Exactly solvable pieces for the mixed-spin (1/2, 3/2) Heisenberg model on the trellis lattice with centred triangles, J = (2/3, 1/3, −1, 1, 1/2)

Spins 1/2 (A sites) and 3/2 (B sites) sit on the infinite trellis lattice with centred triangles. Its 2D cell has four sites (A1, A2, B1, B2), and A1(1,0) is A1 shifted by (1,0) cells. Each cell's eleven bonds form five symmetry classes:
class 1, J₁ = 2/3: A1–A1(1,0), A2–A2(1,0) (making chains)
class 2, J₂ = 1/3: A1–A2, A1–A2(1,0) (making chains)
class 3, J₃ = −1: A1–A2(0,1) (making dimers)
class 4, J₄ = 1: A1–B1, A2–B2 (spokes, making dimers)
class 5, J₅ = 1/2: A1–B2, A1–B2(1,0), A2–B1, A2–B1(−1,0) (spokes, making chains)
H = Σ J Sᵢ·Sⱼ counts each bond once, with ħ = 1. Bound the ground-state energy per site, e.

Decimal bounds are rounded outwards (lower ones down, upper ones up). Gaps and percentages come from the printed numbers.

Let cₖ be the mean of ⟨S·S⟩ over class k. The classes have 1/2, 1/2, 1/4, 1/2 and 1 bonds per site, so e = (1/3)c₁ + (1/6)c₂ − (1/4)c₃ + (1/2)c₄ + (1/2)c₅. An operator inequality on a small piece, averaged over its symmetry copies, constrains c₁, c₂, c₃, c₄ and c₅ in any state. Minimizing e under such constraints gives a lower bound. A piece's sites are numbered as listed, and a sum of spins shares its letter with its quantum number.

Single bonds allow −3/4 ≤ c₁, c₂, c₃ ≤ 1/4 for spins 1/2 and 1/2 and −5/4 ≤ c₄, c₅ ≤ 3/4 for spins 1/2 and 3/2, so e ≥ −27/16, with the optimum c = (−3/4, −3/4, 1/4, −5/4, −5/4).

Stars.
(a) On the three-arm star {A1, A2, A2(1,0), B1}, K = S₂+S₃+S₄ and T = S₁+K give S₁·K = (1/2)T(T+1) − (1/2)K(K+1) − 3/8, with minimum −7/4 at (K, T) = (5/2, 2) (next −5/4 at (3/2, 1), then −3/4 at (1/2, 0)). Its bonds 1–2, 1–3 (class 2) and 1–4 (class 4) give 2c₂ + c₄ ≥ −7/4, which the last optimum's −11/4 violates.
(b) On the three-arm star {A1, B1, B2, B2(1,0)}, K = S₂+S₃+S₄ and T = S₁+K give S₁·K = (1/2)T(T+1) − (1/2)K(K+1) − 3/8, with minimum −11/4 at (K, T) = (9/2, 4) (next −9/4 at (7/2, 3), then −7/4 at (5/2, 2)). Its bonds 1–2 (class 4) and 1–3, 1–4 (class 5) give c₄ + 2c₅ ≥ −11/4, which the last optimum's −15/4 violates.
(c) The three-arm star {A1, A1(1,0), A1(−1,0), B1} has the levels of (a). Its bonds 1–2, 1–3 (class 1) and 1–4 (class 4) give 2c₁ + c₄ ≥ −7/4, which the last optimum's −11/4 violates.
By c₃ ≤ 1/4, (a), (b) and (c), e = (1/4)(−c₃) + (1/12)(2c₂ + c₄) + (1/4)(c₄ + 2c₅) + (1/6)(2c₁ + c₄) ≥ −1/16 − 7/48 − 11/16 − 7/24 = −19/16, now at c = (−1/4, −1/4, 1/4, −5/4, −3/4).

Simplices.
(d) On the tetrahedron {A1, A2, A1(−1,0), B2}, T = S₁+S₂+S₃+S₄ gives S₁·S₂ + S₁·S₃ + S₁·S₄ + S₂·S₃ + S₂·S₄ + S₃·S₄ = (1/2)T(T+1) − 3, with minimum −3 at T = 0 (next −2 at 1, then 0 at 2). Its bonds 1–3 (class 1), 1–2, 2–3 (class 2), 2–4 (class 4) and 1–4, 3–4 (class 5) give c₁ + 2c₂ + c₄ + 2c₅ ≥ −3, which the last optimum's −7/2 violates.
The new optimum also rests on a piece of an earlier kind.
(e) On the two-arm star {A1, A1(1,0), B1}, K = S₂+S₃ and T = S₁+K give S₁·K = (1/2)T(T+1) − (1/2)K(K+1) − 3/8, with minimum −3/2 at (K, T) = (2, 3/2) (next −1 at (1, 1/2), then 1/2 at (1, 3/2)). Its bonds 1–2 (class 1) and 1–3 (class 4) give c₁ + c₄ ≥ −3/2, which the last optimum's −3/2 just meets.
By c₃ ≤ 1/4, (e), (b) and (d), e = (1/4)(−c₃) + (1/4)(c₁ + c₄) + (1/6)(c₄ + 2c₅) + (1/12)(c₁ + 2c₂ + c₄ + 2c₅) ≥ −1/16 − 3/8 − 11/24 − 1/4 = −55/48, now at c = (−1/4, 0, 1/4, −5/4, −3/4).

Complete multipartite pieces gain nothing, as c = (−1/4, 0, 1/4, −5/4, −3/4) still satisfies all 7 inequalities kept for these pieces, which aren't listed here.

Pieces with weighted inner bonds.
(f) On the triangle {A1, A2, A2(1,0)}, K = S₂+S₃ and T = S₁+K give −2S₁·K + S₂·S₃ = −T(T+1) + (3/2)K(K+1), with minimum −3/4 at (K, T) = (0, 1/2) and (1, 3/2) (next 9/4 at (1, 1/2)). Its bonds 2–3 (class 1) and 1–2, 1–3 (class 2), counted with their weights, give c₁ − 4c₂ ≥ −3/4, which the last optimum's −1/4 satisfies.
(g) On the braced square {B1, B2, A1, A2}, K = S₁+S₂, L = S₃+S₄ and T = K+L give K·L + 4S₃·S₄ = (1/2)T(T+1) + (3/2)L(L+1) − (1/2)K(K+1) − 3, with minimum −3 at (K, L, T) = (0, 0, 0), (1, 0, 1), (2, 0, 2), (3, 0, 3) and (3, 1, 2) (next −2 at (2, 1, 1)). Its bonds 3–4 (class 2), 1–3, 2–4 (class 4) and 1–4, 2–3 (class 5), counted with their weights, give 4c₂ + 2c₄ + 2c₅ ≥ −3, which the last optimum's −4 violates.
(h) On the 5-site piece {A1, A2, B1, A1(−1,0), B2}, K = S₁+S₂, L = S₄+S₅, M = S₃+L and T = K+M give 2K·M + S₄·S₅ + 7S₁·S₂ = T(T+1) − M(M+1) + (1/2)L(L+1) + (5/2)K(K+1) − 15/2, with minimum −13/2 at (K, L, M, T) = (0, 1, 1/2, 1/2), (0, 1, 3/2, 3/2), (0, 1, 5/2, 5/2), (1, 1, 5/2, 3/2) and (1, 2, 7/2, 5/2) (next −9/2). Its bonds 1–4 (class 1), 1–2, 2–4 (class 2), 1–3, 2–5 (class 4) and 1–5, 2–3, 4–5 (class 5), counted with their weights, give 2c₁ + 9c₂ + 4c₄ + 5c₅ ≥ −13/2, which the last optimum's −37/4 violates.
By c₃ ≤ 1/4, c₄ ≥ −5/4, (f), (g) and (h), e = (1/4)(−c₃) + (1/14)c₄ + (4/21)(c₁ − 4c₂) + (1/14)(4c₂ + 2c₄ + 2c₅) + (1/14)(2c₁ + 9c₂ + 4c₄ + 5c₅) ≥ −1/16 − 5/56 − 1/7 − 3/14 − 13/28 = −109/112, now at c = (−1/28, 5/28, 1/4, −5/4, −17/28).

Trial states give upper bounds.
Put B1 and B2 down and A1 and A2 up in every cell. Then 0 of 2, 0 of 2, 0 of 1, 2 of 2 and 4 of 4 bonds are antiparallel, so c = (1/4, 1/4, 1/4, −3/4, −3/4) and e ≤ −11/16 = −0.6875.
On each antiparallel bond, with i up and j down, now apply exp(−2iθ SˣᵢSʸⱼ), and write s = sin θ, u = cos θ. These gates commute, and a partner of spin S shortens a site's mean spin by u^(2S). Summing 2S over a site's partners gives m = 9 (A1, A2) and 3 (B1, B2). With g = uᵐ⁻¹, a gated bond's ⟨S·S⟩ is multiplied by gᵢgⱼ + s(gᵢ + gⱼ), and any other's by u^(2S) for each partner that its ends don't share:
  c₁ = (1/4)u¹²
  c₂ = (1/4)u⁶
  c₃ = (1/4)u¹⁸
  c₄ = −(3/4)u¹⁰ − (3/4)su² − (3/4)su⁸
  c₅ = −(3/4)u¹⁰ − (3/4)su² − (3/4)su⁸
At s = 0.18, c ≈ (0.2052, 0.2265, 0.1859, −0.8851, −0.8851) and e ≤ −0.8254.
Or isolate the bonds {A1, B1} and {A2, B2}, repeated in every cell. Rotation-averaged ground states make all other bonds vanish. So e ≤ (−2 × 5/4)/4 = −5/8 = −0.625.

Each row keeps the pieces above it, except in the last column. Gaps run from the exact fractions above to the −0.8254 of the gated state, relative to its magnitude.
pieces added | inequalities kept for these pieces (the strongest for each left side) | e ≥ | gap | e ≥ from these and single bonds
single bonds | 10 | −1.6875 | 104% | −1.6875
stars | 70 | −1.1875 | 44% | −1.1875
simplices | 4 | −1.1459 | 39% | −1.2709
complete multipartite pieces | 7 | −1.1459 | 39% | −1.2709
pieces with weighted inner bonds | 366 | −0.9733 | 18% | −0.9733
The last column also rests on:
  c₁ + c₂ + 2c₄ + 2c₅ ≥ −9/2, from equal weights on the complete bipartite graph of 2 + 3 sites {A1, A2, A1(−1,0), B1, B2}
  for simplices, e = (1/12)c₁ + (1/3)(−c₂) + (1/4)(−c₃) + (1/4)c₄ + (1/4)(c₁ + 2c₂ + c₄ + 2c₅) ≥ −1/16 − 1/12 − 1/16 − 5/16 − 3/4 = −61/48
  for complete multipartite pieces, e = (1/12)c₁ + (1/12)(−c₂) + (1/4)(−c₃) + (1/4)(c₁ + c₂ + 2c₄ + 2c₅) ≥ −1/16 − 1/48 − 1/16 − 9/8 = −61/48
Of the inequalities kept in all rows together, 438 aren't printed above, as no bound in the table needs them.

So −0.9733 ≤ e ≤ −0.8254. The gated state leaves slack 0.0641 in c₃ ≤ 1/4, 0.3649 in c₄ ≥ −5/4, 0.0492 in (f), 0.3656 in (g) and 0.9830 in (h). Multiplied by 1/4, 1/14, 4/21, 1/14 and 1/14, that is 11%, 18%, 6%, 18% and 47% of the gap of 0.1479. With e ≤ −0.8254, single bonds and the lettered inequalities force c₂ ≥ −0.062; c₃ ≥ −0.342; c₄ ≤ 0.013; c₅ ≤ −0.088.

Varying J₅ alone also uses:
  2c₅ ≥ −2, from equal weights on the two-arm star {A1, B2, B2(1,0)}
  2c₁ + 3c₂ + 2c₄ ≥ −13/4, from weights 2 (1–2, 1–3, 1–4) and 1 (3–4) on the tailed triangle {A1, B1, A2, A1(−1,0)}
  5c₁ + 6c₂ + 5c₄ + c₅ ≥ −31/4, from weights 5 (1–2, 1–3, 1–4) and 1 (2–3, 2–4) on the braced square {A1, A2, A1(−1,0), B1}
  7c₂ + 8c₄ + 15c₅ ≥ −39/2, from weights 7 (1–2, 1–3, 1–4, 1–5) and 1 (3–4, 3–5) on the 5-site piece {A1, B2(1,0), A2, B1, B2}
  8c₁ + 4c₄ + 10c₅ ≥ −23/2, from weights 4 (1–2, 1–3, 1–4, 1–5, 1–6) and 1 (3–4, 5–6) on the 6-site piece {A1, B1, A1(1,0), B2(1,0), A1(−1,0), B2}
  4c₁ + 10c₂ + 4c₄ + 6c₅ ≥ −7, from weights 6 (1–2), 2 (1–3, 1–4, 1–5, 1–6, 2–3, 2–4, 2–5, 2–6) and 1 (3–4, 5–6) on the 6-site piece {A1, A2, A1(−1,0), B2, A2(1,0), B1}
The bound is then a broken line:
J₅ | optimal c | e ≥
0 to 1/36 | (−1/4, −1/12, 1/4, −5/4, 1/4) | −113/144 + (1/4)J₅
1/36 to 1/10 | (−1/4, −1/52, 1/4, −5/4, −7/52) | −161/208 − (7/52)J₅
1/10 to 9/26 | (−1/4, 1/8, 1/4, −5/4, −3/8) | −3/4 − (3/8)J₅
9/26 to 5/9 | (−1/28, 5/28, 1/4, −5/4, −17/28) | −75/112 − (17/28)J₅
5/9 to 5/8 | (−1/60, 11/60, 1/4, −73/60, −13/20) | −31/48 − (13/20)J₅
5/8 to 235/228 | (55/444, 97/444, 1/4, −509/444, −117/148) | −991/1776 − (117/148)J₅
235/228 to 89/84 | (15/92, 21/92, 1/4, −87/92, −83/92) | −163/368 − (83/92)J₅
89/84 to 2 | (3/16, 3/14, 1/4, −3/4, −1) | −19/56 − J₅